The ⁶F terms of h¹⁷ with a reversed quadrupole force: a test of Hund's second rule by pair counting

17 electrons occupy the 22 states of one l = 5 shell, without spin–orbit coupling. With n_λ the number of pairs of orbital angular momentum λ,
H = 100 n₀ − 84 n₁ − 49 n₂ − 72 n₃ − 14 n₄ − 6 n₅ + 49 n₆ + 41 n₇ + 59 n₈ − 18 n₉ − 39 n₁₀,
scaled and rounded from Coulomb repulsion on a sphere's surface, with the monopole part dropped and the quadrupole part reversed. Bound E, the lowest of the four ⁶F terms, and compare it with the term that Hund's rules pick.

Bounds are rounded outwards (lower ones down, upper ones up), the certificate's collected terms down, and the distance to Hund's term down. Gaps and percentages come from the printed numbers.

Hund's term ⁶U occurs once and contains the determinant with m = 5, …, −5 up and m = 5, 4, 3, 2, 1, 0 down. That has n₀ = 6/11, n₁ = 54/11, n₂ = 30/11, n₃ ≈ 11.86, n₄ = 54/11, n₅ = 58/3, n₆ = 78/11, n₇ ≈ 27.43, n₈ = 102/11, n₉ ≈ 36.46 and n₁₀ = 126/11, so, from the unrounded numbers, E(⁶U) ≈ −614.02.

Minimizing ⟨H⟩ over mean n_λ ≥ 0, under conditions that every state obeys, bounds E from below. Of the 136 pairs, spin 5/2 makes Y = n₁ + n₃ + n₅ + n₇ + n₉ = S(S + 1)/2 + 3·17·15/8 = 100 triplets. L = 3 fixes X = 2 n₁ + 6 n₂ + 12 n₃ + 20 n₄ + 30 n₅ + 42 n₆ + 56 n₇ + 72 n₈ + 90 n₉ + 110 n₁₀ at 12 + 17·15·30 = 7662. So E ≥ −7177.5, at n₁ ≈ 60.20, n₉ ≈ 39.80 and n₁₀ = 36. The squares of the charge and spin multipoles of rank k ≤ 10 can't be negative: G_k = 17 + 2 Σ R_k n_λ ≥ 0 and G′_k = 51 + 2 (Σ_(λ odd) − 3 Σ_(λ even)) R_k n_λ ≥ 0, with the 6j symbol R_k = 11(−1)^λ{5 5 λ; 5 5 k}. The five holes form pairs too. In a channel of w = 2λ + 1 (singlet) or 3(2λ + 1) (triplet) states, reordering the operators counts h_λ = n_λ + w(1 − 2·17/22) ≥ 0 of them, so n₀ ≥ 6/11, n₁ ≥ 54/11, n₂ ≥ 30/11, n₃ ≥ 126/11, n₄ ≥ 54/11, n₅ ≥ 18, n₆ ≥ 78/11, n₇ ≥ 270/11, n₈ ≥ 102/11, n₉ ≥ 342/11 and n₁₀ ≥ 126/11. With v particles unpaired (the seniority), the quasi-spin Casimir gives n₀ = (17 − v)(7 − v)/44. Only v = 5 occurs here, so n₀ = 6/11.

Each step imposes the violated condition that raises the bound most. Only the closest runners-up are named, and bounds come from the unrounded minima.
1. Imposing n₇ ≥ 270/11 gives E ≥ −5103.5, at n₁ ≈ 50.72, n₇ = 270/11, n₉ ≈ 24.73 and n₁₀ = 36. In its place, G′₃ (which was −153) would give −5898.2, n₈ ≥ 102/11 would give −6004.5 and G₁₀ (which was −83) would give −6024.4.
2. Imposing n₈ ≥ 102/11 gives E ≥ −3930.5, at n₁ ≈ 46.72, n₇ = 270/11, n₈ = 102/11, n₉ ≈ 28.74 and n₁₀ = 294/11. In its place, n₅ ≥ 18 would give −4077.5, G′₁ (which was −206) would give −4095.2 and n₆ ≥ 78/11 would give −4117.8.
3. Imposing n₅ ≥ 18 gives E ≥ −2904.5, at n₁ ≈ 34.44, n₅ = 18, n₇ = 270/11, n₈ = 102/11, n₉ ≈ 23.01 and n₁₀ = 294/11. In its place, n₆ ≥ 78/11 would give −2944.8.
4. Imposing n₆ ≥ 78/11 gives E ≥ −1918.8, at n₁ ≈ 28.96, n₅ = 18, n₆ = 78/11, n₇ = 270/11, n₈ = 102/11, n₉ ≈ 28.49 and n₁₀ = 216/11. In its place, G′₁ (which was −159) would give −2126.6.
5. G′₁ = 51 + (90 n₀ − 29 n₁ + 81 n₂ − 24 n₃ + 60 n₄ − 15 n₅ + 27 n₆ − 2 n₇ − 18 n₈ + 15 n₉ − 75 n₁₀)/15 is −94.3 there. Imposing G′₁ ≥ 0 gives E ≥ −1456.3, at n₁ ≈ 20.93, n₂ ≈ 6.80, n₅ = 18, n₆ = 78/11, n₇ = 270/11, n₈ = 102/11, n₉ ≈ 36.53 and n₁₀ ≈ 12.83. In its place, n₄ ≥ 54/11 would give −1464.7.
6. Imposing n₄ ≥ 54/11 gives E ≥ −1291.0, at n₁ ≈ 20.93, n₂ ≈ 2.55, n₄ = 54/11, n₅ = 18, n₆ = 78/11, n₇ = 270/11, n₈ = 102/11, n₉ ≈ 36.53 and n₁₀ = 633/52. In its place, G′₇ (which was −17) would give −1345.6.
7. G₁₀ = 17 + (352716 n₀ − 293930 n₁ + 203490 n₂ − 116280 n₃ + 54264 n₄ − 20349 n₅ + 5985 n₆ − 1330 n₇ + 210 n₈ − 21 n₉ + n₁₀)/176358 is −15.4 there. Imposing G₁₀ ≥ 0 gives E ≥ −1206.1, at n₁ ≈ 4.20, n₂ ≈ 2.55, n₃ ≈ 18.87, n₄ = 54/11, n₅ = 18, n₆ = 78/11, n₇ = 270/11, n₈ = 102/11, n₉ ≈ 34.38 and n₁₀ = 633/52. In its place, n₀ ≥ 6/11 would give −1209.5.
8. Imposing n₀ ≥ 6/11 gives E ≥ −1126.9, at n₀ = 6/11, n₁ ≈ 4.66, n₂ = 87/44, n₃ ≈ 18.35, n₄ = 54/11, n₅ = 18, n₆ = 78/11, n₇ = 270/11, n₈ = 102/11, n₉ ≈ 34.44 and n₁₀ = 537/44. In its place, G₄ (which was −4.3) would give −1147.3.
9. Imposing n₂ ≥ 30/11 gives E ≥ −1088.8, at n₀ = 6/11, n₁ ≈ 6.31, n₂ = 30/11, n₃ ≈ 15.48, n₄ = 54/11, n₅ = 18, n₆ = 78/11, n₇ = 270/11, n₈ = 102/11, n₉ ≈ 35.66 and n₁₀ = 126/11. In its place, G₄ (which was −2.5) would give −1092.7.
10. G₃ = 17 − (2730 n₀ + 2184 n₁ + 1232 n₂ + 129 n₃ − 805 n₄ − 1260 n₅ − 1036 n₆ − 168 n₇ + 924 n₈ + 1260 n₉ − 900 n₁₀)/1365 is −1.84 there. Imposing G₃ ≥ 0 gives E ≥ −1083.0, at n₀ = 6/11, n₁ ≈ 5.17, n₂ = 30/11, n₃ ≈ 16.77, n₄ = 54/11, n₅ = 18, n₆ = 78/11, n₇ = 270/11, n₈ = 102/11, n₉ ≈ 35.51 and n₁₀ = 126/11.
11. G₄ = 17 + (234 n₀ + 156 n₁ + 36 n₂ − 69 n₃ − 107 n₄ − 60 n₅ + 36 n₆ + 96 n₇ + 36 n₈ − 108 n₉ + 36 n₁₀)/117 is −1.87 there. Imposing G₄ ≥ 0 gives E ≥ −1023.6, at n₀ = 6/11, n₁ ≈ 6.07, n₂ = 30/11, n₃ ≈ 14.85, n₄ = 54/11, n₅ ≈ 19.19, n₆ = 78/11, n₇ = 270/11, n₈ = 102/11, n₉ ≈ 35.35 and n₁₀ = 126/11.
Now all 31 hold. For a certificate, subtract the conditions with rounded multipliers, collect terms, and give all 136 pairs the lowest coefficient:
H ≥ H − 4.1541 h₇ − 199.49 h₈ − 169.38 h₆ − 179.67 h₄ − 330.34 h₀ − 183.45 h₂ − 40.244 G₃ − 31.795 G₄ − 148.93 (Y − 100) − 1.2557 (X − 7662)
≥ 28004.8692 − 213.4420 n₀ − 213.4444 n₁ − 213.4445 n₂ − 213.4443 n₃ − 213.4402 n₄ − 213.4442 n₅ − 213.4467 n₆ − 213.4447 n₇ − 213.4414 n₈ − 213.4455 n₉ − 213.4446 n₁₀
≥ 28004.8692 − 136·213.4467 ≥ −1023.9. The unrounded certificate, which isn't printed, proves the stronger −1023.6.

The best ⁶F vector in 29 determinants, with n_λ ≈ 0.55, 6.52, 2.73, 13.08, 4.91, 20.00, 7.09, 25.99, 9.27, 34.40, 11.45, gives E ≤ −863.3. Its excess of 160.6 over −1023.9 comes from the certificate's terms (multiplier times value in the unrounded state), led by 31.795·3.30 for G₄ (65%), 40.244·1.23 for G₃ (31%) and 4.1541·1.45 for h₇ (4%). The linear program (8 ms) leaves a gap of 64% of 249.2, that vector's distance to ⁶U. For O cubic in the fermion operators, O†O + OO† ≥ 0 has no three-body part. These T1 and T2 conditions (0.2 s) raise the bound to −930.2 (gap 27%).
So −316.2 ≤ E − E(⁶U) ≤ −249.2, with the lower bound from the run with T1 and T2, whose own certificate isn't printed. The trial state proves that ⁶U isn't the ground term.

Lower and upper bounds on the lowest term of each of these types, measured from ⁶U:
term | how many | linear program | + T1, T2 | at most
⁶P | 2 | −422.2 | −325.0 | −237.0
⁶D | 1 | −417.2 | −321.5 | −112.3
⁶F | 4 | −409.6 | −316.2 | −249.2
⁶G | 2 | −399.6 | −308.8 | −233.6
⁶H | 4 | −387.0 | −297.9 | −239.0
⁶I | 3 | −372.0 | −283.1 | −204.2
⁶K | 4 | −354.4 | −265.8 | −208.5
⁶L | 2 | −334.3 | −246.1 | −148.0
⁶M | 3 | −311.7 | −223.9 | −182.8